Bosons at fillings 1, 3/2 and 10 of the lowest Landau level, between two metal gates and a contact force

Spinless bosons on the infinite plane are confined to the lowest Landau level, with ν particles per flux quantum. Lengths are in magnetic lengths. Metal planes lie at distance 8 on both sides. The pair potential is v(r) = 5 Σⱼ (−1)ʲ/√(r² + 256j²), summed over all integers j, with transform v̂(k) = 5 × 2π tanh(8k)/k. A contact force adds the pseudopotential V₀ = 1. We bound ε, the least interaction energy per particle less the uniform mean field, in this projected model.

Bounds are rounded outwards: lower ones and their terms down, and upper ones (the trial states' energies) up. Gaps and percentages come from the printed numbers.

The guiding centres Rⱼ have a structure factor s = ⟨|Σⱼ exp(ik·Rⱼ)|²⟩/N ≥ 0, averaged over angles and without the mean density's peak. Write x = k² and [f] = ∫s f exp(−x/2) dx. A particle has on average aₘ = 2ν − 2(−1)ᵐ + [Lₘ] ≥ 0 partners of relative angular momentum m, with Laguerre's Lₘ(x). The statistics make aₘ = 0 for odd m. With U = 1 + v̂/(4π), ε = ε₀ + [U]/2, where ε₀ = −½∫U exp(−x/2) dx = −3.918, rounded down. Since s ≥ 0, any W ≤ U has [W] ≤ [U]. A certificate is a W whose moment the constraints bound from below. Interval arithmetic proves each inequality for all x > 0.

ν = 1.
W = −0.447L₁ + 0.084L₃ + 0.051L₄ + 0.019L₅ = −0.293 − 0.104x + 0.748x²/2 − 0.478x³/6 + 0.146x⁴/24 − 0.019x⁵/120 ≤ U

x | 0.5 | 1 | 2 | 4 | 6.5 | 10 | 14
U | 4.535 | 3.500 | 2.768 | 2.250 | 1.981 | 1.791 | 1.668
W | −0.261 | −0.097 | 0.450 | 1.572 | 1.976 | 1.400 | 1.492

So [W] = 0.79 + 0.586ν + 0.051a₄, and ε ≥ −3.918 + 0.688 = −3.230.

ν = 3/2.
W = −0.35L₁ + 0.05L₃ = −0.3 + 0.2x + 0.15x²/2 − 0.05x³/6 ≤ U

x | 0.5 | 1 | 2 | 4 | 7.4 | 10 | 15
U | 4.535 | 3.500 | 2.768 | 2.250 | 1.919 | 1.791 | 1.645
W | −0.182 | −0.033 | 0.333 | 1.167 | 1.910 | 0.867 | −8.550

So [W] = 0.6 + 0.6ν, and ε ≥ −3.918 + 0.750 = −3.168.

ν = 10. Use the same certificate.

So [W] = 0.6 + 0.6ν, and ε ≥ −3.918 + 3.300 = −0.618.

From above, a condensate with one vortex in each cell of area 2π has ε = νΣU(G²) exp(−G²/2), over nonzero reciprocal vectors. The triangular lattice's first shells, of six each, have G² = 4π/√3 times 1, 3 and 4, where U = 1.928, 1.536 and 1.464. The table sums all shells, unrounded. Laughlin's 1/p state has aₘ = 0 for m < p, so its energy is at most the largest that the constraints then allow.

State | ν = 1 | ν = 3/2 | ν = 10
triangular vortex lattice | 0.31 | 0.47 | 3.08
square vortex lattice | 0.36 | 0.54 | 3.59
domains of Laughlin's 1/2 and a vortex lattice | 3.06 (lattice at ν = 5/4) | 4.05 (lattice at ν = 7/4) | –

Optimized lower bounds follow, first from the pair constraints up to a given m, and last with one group of them left out.

Constraints | ν = 1 | ν = 3/2 | ν = 10 | Time
s ≥ 0 alone | −3.92 | −3.92 | −3.92 | –
m ≤ 1 | −3.92 | −3.92 | −3.92 | 0.02 s
m ≤ 3 | −3.32 | −3.17 | −0.61 | 0.03 s
m ≤ 5 | −3.23 | −3.08 | −0.49 | 0.04 s
m ≤ 7 | −3.23 | −3.08 | −0.49 | 0.07 s
m ≤ 11 | −3.22 | −3.07 | −0.46 | 0.07 s
m ≤ 15 | −3.21 | −3.06 | −0.46 | 0.1 s
m ≤ 19 | −3.21 | −3.06 | −0.46 | 0.1 s
m ≤ 19 without the statistics' zeros | −3.92 | −3.92 | −3.92 | –
m ≤ 19 without aₘ ≥ 0 | −3.31 | −3.15 | −0.54 | –

With gaps relative to |ε₀|:
At ν = 1, −3.21 ≤ ε ≤ 0.31 (90%).
At ν = 3/2, −3.06 ≤ ε ≤ 0.47 (90%).
At ν = 10, −0.46 ≤ ε ≤ 3.08 (90%).

The first amplitudes at the relaxations' optima are uncertified, and 0 means under 0.0005.

m | 0 | 2 | 4 | 6
pseudopotential Vₘ | 5.00 | 1.24 | 0.799 | 0.594
ν = 1: aₘ with pair constraints | 0.72 | 7.38 | 0 | 4.36
in the best trial state | 2.32 | 6.13 | 0 | 8.57
ν = 3/2: aₘ with pair constraints | 1.87 | 10.47 | 0 | 8.32
in the best trial state | 3.48 | 9.20 | 0 | 12.86
ν = 10: aₘ with pair constraints | 21.58 | 62.65 | 0 | 80.25
in the best trial state | 23.19 | 61.31 | 0 | 85.71